An electron in a ring with a magnetic field: local-energy bounds

In effective atomic units, H = ½(−i∇ + A)² acts in the 2D continuum region 1 < r < 4, with ψ = 0 on both walls. The vector potential A_φ = 0.25r describes a uniform field B = 0.5. States go as e^(imφ). Bound E, the lowest level with m = −1, from both sides. Levels are counted within that sector.

Bounds, including intermediate ones, are rounded outwards (lower ones down, upper ones up). Gaps and shortfalls come from the printed numbers.

Here ½(m/r + A_φ)² = 0.5/r² − 0.25 + 0.03125r². Since −0.25 + 0.03125r² ≥ −7/32, and the lowest level without it is at least 0.6181, E ≥ 0.3993.

Put r = 1 + 3x and write the radial function as f(x). On 0 < x < 1,
  Hf = [−(16 + 96x + 144x²)f″ − (48 + 144x)f′ + (81 − 324x − 162x² + 972x³ + 729x⁴)f]/(288 + 1728x + 2592x²).
The boundary conditions are f(0) = 0 and f(1) = 0. If f > 0 inside, E lies between the extremes of the local energy e = Hf/f (Barta). For e to stay finite, f needs f″(0) = −3f′(0) and f″(1) = −(3/4)f′(1).

Degree 4 allows:
  f = x(1 − x)(18 − 9x − x²) = 18x − 27x² + 8x³ + x⁴,
  f′ = 18 − 54x + 24x² + 4x³,
  f″ = −54 + 48x + 12x²,
  (288 + 1728x + 2592x²)·Hf = 5874x + 1581x² − 5232x³ + 17055x⁴ − 14742x⁵ − 12069x⁶ + 6804x⁷ + 729x⁸,
  e = (1958 + 2485x + 741x² + 6426x³ + 1512x⁴ − 2511x⁵ − 243x⁶)/(1728 + 9504x + 10272x² − 8352x³ − 864x⁴).
Expand both polynomials in x^j(1 − x)^(6 − j):
j | numerator | denominator | ratio
0 | 1958 | 1728 | 1.133
1 | 14233 | 19872 | 0.716
2 | 42536 | 83712 | 0.508
3 | 73400 | 162336 | 0.452
4 | 79456 | 156672 | 0.507
5 | 46928 | 72192 | 0.650
6 | 10368 | 12288 | 0.844
The denominators are positive, so f has no other zero and e is a weighted mean of the ratios. Rows 3 and 0, rounded outwards, prove 0.452 ≤ E ≤ 1.134.

Degree 9 does better:
  f = x(1 − x)(18 − 9x + 28x² − 111x³ + 183x⁴ − 167x⁵ + 84x⁶ − 18x⁷) = 18x − 27x² + 37x³ − 139x⁴ + 294x⁵ − 350x⁶ + 251x⁷ − 102x⁸ + 18x⁹,
  f′ = 18 − 54x + 111x² − 556x³ + 1470x⁴ − 2100x⁵ + 1757x⁶ − 816x⁷ + 162x⁸,
  f″ = −54 + 222x − 1668x² + 5880x³ − 10500x⁴ + 10542x⁵ − 5712x⁶ + 1296x⁷,
  (288 + 1728x + 2592x²)·Hf = 3090x + 7581x² + 53613x³ − 148161x⁴ − 68538x⁵ + 724617x⁶ − 1226304x⁷ + 959391x⁸ − 341982x⁹ − 486x¹⁰ + 80919x¹¹ − 56862x¹² + 13122x¹³,
  e = (1030 + 3557x + 21428x² − 27959x³ − 50805x⁴ + 190734x⁵ − 218034x⁶ + 101763x⁷ − 12231x⁸ − 12393x⁹ + 14580x¹⁰ − 4374x¹¹)/(1728 + 9504x + 13056x² − 2304x³ − 22176x⁴ − 6528x⁵ + 69984x⁶ − 97632x⁷ + 62208x⁸ − 15552x⁹).
Expand both polynomials in x^j(1 − x)^(11 − j):
j | numerator | denominator | ratio
0 | 1030 | 1728 | 0.5961
1 | 14887 | 28512 | 0.5221
2 | 113648 | 203136 | 0.5595
3 | 494908 | 828000 | 0.5977
4 | 1263671 | 2140128 | 0.5905
5 | 2075029 | 3664608 | 0.5662
6 | 2365913 | 4274496 | 0.5535
7 | 1924096 | 3428064 | 0.5613
8 | 1082024 | 1858080 | 0.5823
9 | 380528 | 649728 | 0.5857
10 | 74832 | 133632 | 0.5600
11 | 7296 | 12288 | 0.5938
Rows 1 and 3, rounded outwards, prove 0.5221 ≤ E ≤ 0.5978. Subdivision sharpens that to 0.5587 ≤ E ≤ 0.5961, with e least near x = 0.08.

The next level in the sector is Δ ≈ 1.67 higher. Polynomials fitted to flatten e about a numerical solution's energy, checked exactly, give:
degree | lower | upper | gap/Δ | seconds
6 | 0.45 | 0.74 | 0.17 | 0.008
8 | 0.549 | 0.599 | 0.030 | 0.01
10 | 0.5675 | 0.5761 | 0.0051 | 0.02
12 | 0.5710 | 0.5724 | 8.4e-4 | 0.02
15 | 0.571615 | 0.571689 | 4.4e-5 | 0.03
18 | 0.5716499 | 0.5716538 | 2.3e-6 | 0.03
22 | 0.571651820 | 0.571651889 | 4.1e-8 | 0.05

At E ≈ 0.5717 the eigenfunction's series begins x − 1.5x² + 2.13x³ − 9.66x⁴ + 32.4x⁵, and f/18 begins x − 1.5x² + 2.06x³ − 7.72x⁴ + 16.3x⁵. The printed f of degree 9 has ⟨r⟩ ≈ 2.467, against 2.467 for the eigenfunction (both uncertified). Its bounds are 0.022 Δ apart, while its mean energy is only 6.9e-7 Δ above E (from unrounded values). The comparison bound falls short of the best upper bound by 0.10 Δ (potential's minimum).

The sector's lowest level of H + gr² is concave in g, with slope ⟨r²⟩. Local-energy bounds put it above 0.5780246 at g = 0.001, above 0.5652705 at g = −0.001 and below 0.5716519 at g = 0. The two chords give 6.3727 ≤ ⟨r²⟩ ≤ 6.3814.